Is there a gap in a qutrit chain with the moves 020 ↔ 101 and 202 ↔ 220?

Each site of an infinite chain has the states |0⟩, |1⟩, |2⟩, and H = Σhᵢ, where hᵢ acts on 3 consecutive sites as P₁ + P₂ + P₃, with orthogonal projectors on
P₁: |020⟩ − |101⟩
P₂: |202⟩ − |220⟩
P₃: the span of |010⟩, |011⟩, |211⟩
Bound Δ, the infimum of the positive spectrum over all finite defects and domain walls between zero-energy states.

All bounds are rounded outwards (lower ones down, upper ones up).

The moves conserve the count N(1) + 2N(2). Up to period 3, the repeating patterns on which no term acts are 0, 1, 2, 12, 012, 021 and 122.

On 4 sites, h₁+h₂ splits the strings on which it acts into connected classes:
0010 (and 14 more with this spectrum): 1
0020 0101 (and 2 more with this spectrum): [[1,−1], [−1,3]]/2, characteristic polynomial 2x² − 4x + 1, eigenvalues (2 − √2)/2, (2 + √2)/2
0202 0220 1012 (and 2 more with this spectrum): [[2,−1,−1], [−1,1,0], [−1,0,1]]/2, eigenvalues 0, 1/2, 3/2
1020 1101 (and 2 more with this spectrum): [[1,−1], [−1,1]]/2, eigenvalues 0, 1

On 5 sites, h₁+h₂+h₃ has these lowest classes:
00020 00101 (and 8 more with this spectrum): [[1,−1], [−1,3]]/2, characteristic polynomial 2x² − 4x + 1, eigenvalues (2 − √2)/2, (2 + √2)/2
00202 00220 01012 (and 2 more with this spectrum): [[2,−1,−1], [−1,1,0], [−1,0,3]]/2, characteristic polynomial (x − 1)(4x² − 8x + 1), eigenvalues (2 − √3)/2, 1, (2 + √3)/2
02001 10020 10101: [[1,0,−1], [0,1,−1], [−1,−1,4]]/2, characteristic polynomial (2x − 1)(2x² − 5x + 1), eigenvalues (5 − √17)/4, 1/2, (5 + √17)/4
02022 02202 02220 10122 (and 1 more with this spectrum): [[2,−1,0,−1], [−1,2,−1,0], [0,−1,1,0], [−1,0,0,1]]/2, characteristic polynomial x(x − 1)(2x² − 4x + 1), eigenvalues 0, (2 − √2)/2, 1, (2 + √2)/2
20202 20220 21012 22002 22020 22101 22200: [[3,−1,−1,−1,0,0,0], [−1,2,0,0,−1,0,0], [−1,0,1,0,0,0,0], [−1,0,0,1,0,0,0], [0,−1,0,0,3,−1,−1], [0,0,0,0,−1,1,0], [0,0,0,0,−1,0,1]]/2, characteristic polynomial x(2x − 1)²(4x² − 8x + 1)(4x² − 12x + 7), eigenvalues 0, (2 − √3)/2, 1/2 (×2), (3 − √2)/2, (2 + √3)/2, …

Lower bounds. Let εₘ be the least nonzero level of m consecutive terms with open ends. Terms more than 2 apart commute, so their products are ≥ 0, and ‖h‖ ≤ 1. Squaring the block and adding its translates, as Knabe did, then gives Δ ≥ (mεₘ − 2²)/(m − 2), which no length below makes positive. A semidefinite program also looks for a γ for which H² − γH splits into positive m-term pieces and positive distant products, so Δ ≥ γ.
m | largest matrix | εₘ ≥ | in the class of | unknowns in the program | γ | seconds
3 | 7 | 0.1339 | 00202 | 36 | fails (≈ −0.85) | 0.07
4 | 12 | 0.0340 | 202021 | 185 | fails (≈ −0.27) | 0.2
5 | 24 | 0.0164 | 2020221 | – | not run | 0.4

Upper bounds. H maps a finite defect in such patterns only to other shapes and positions of it, and any positive level among these is at least Δ (z is the Bloch phase per step, tried at ±1). A search of thousands of defects for low levels gave these examples:
- …000 111… cannot move. On it H = 1.
- …000 2 000… and …000 101 000… form a closed class, which stays in place. On it 2H = [[1,−1], [−1,5]]. Here the lowest level is (3 − √5)/2 ≤ 0.3820.
- …222 0 222… only hops, in steps of 1. On it 2H = 2 − z − z⁻¹. Its rank is 0 at z = 1 but 1 at z = −1. So a band rises continuously from zero, as about 0.50 times the squared change in wave number.

Hence Δ = 0, and no block of any length could give a positive bound.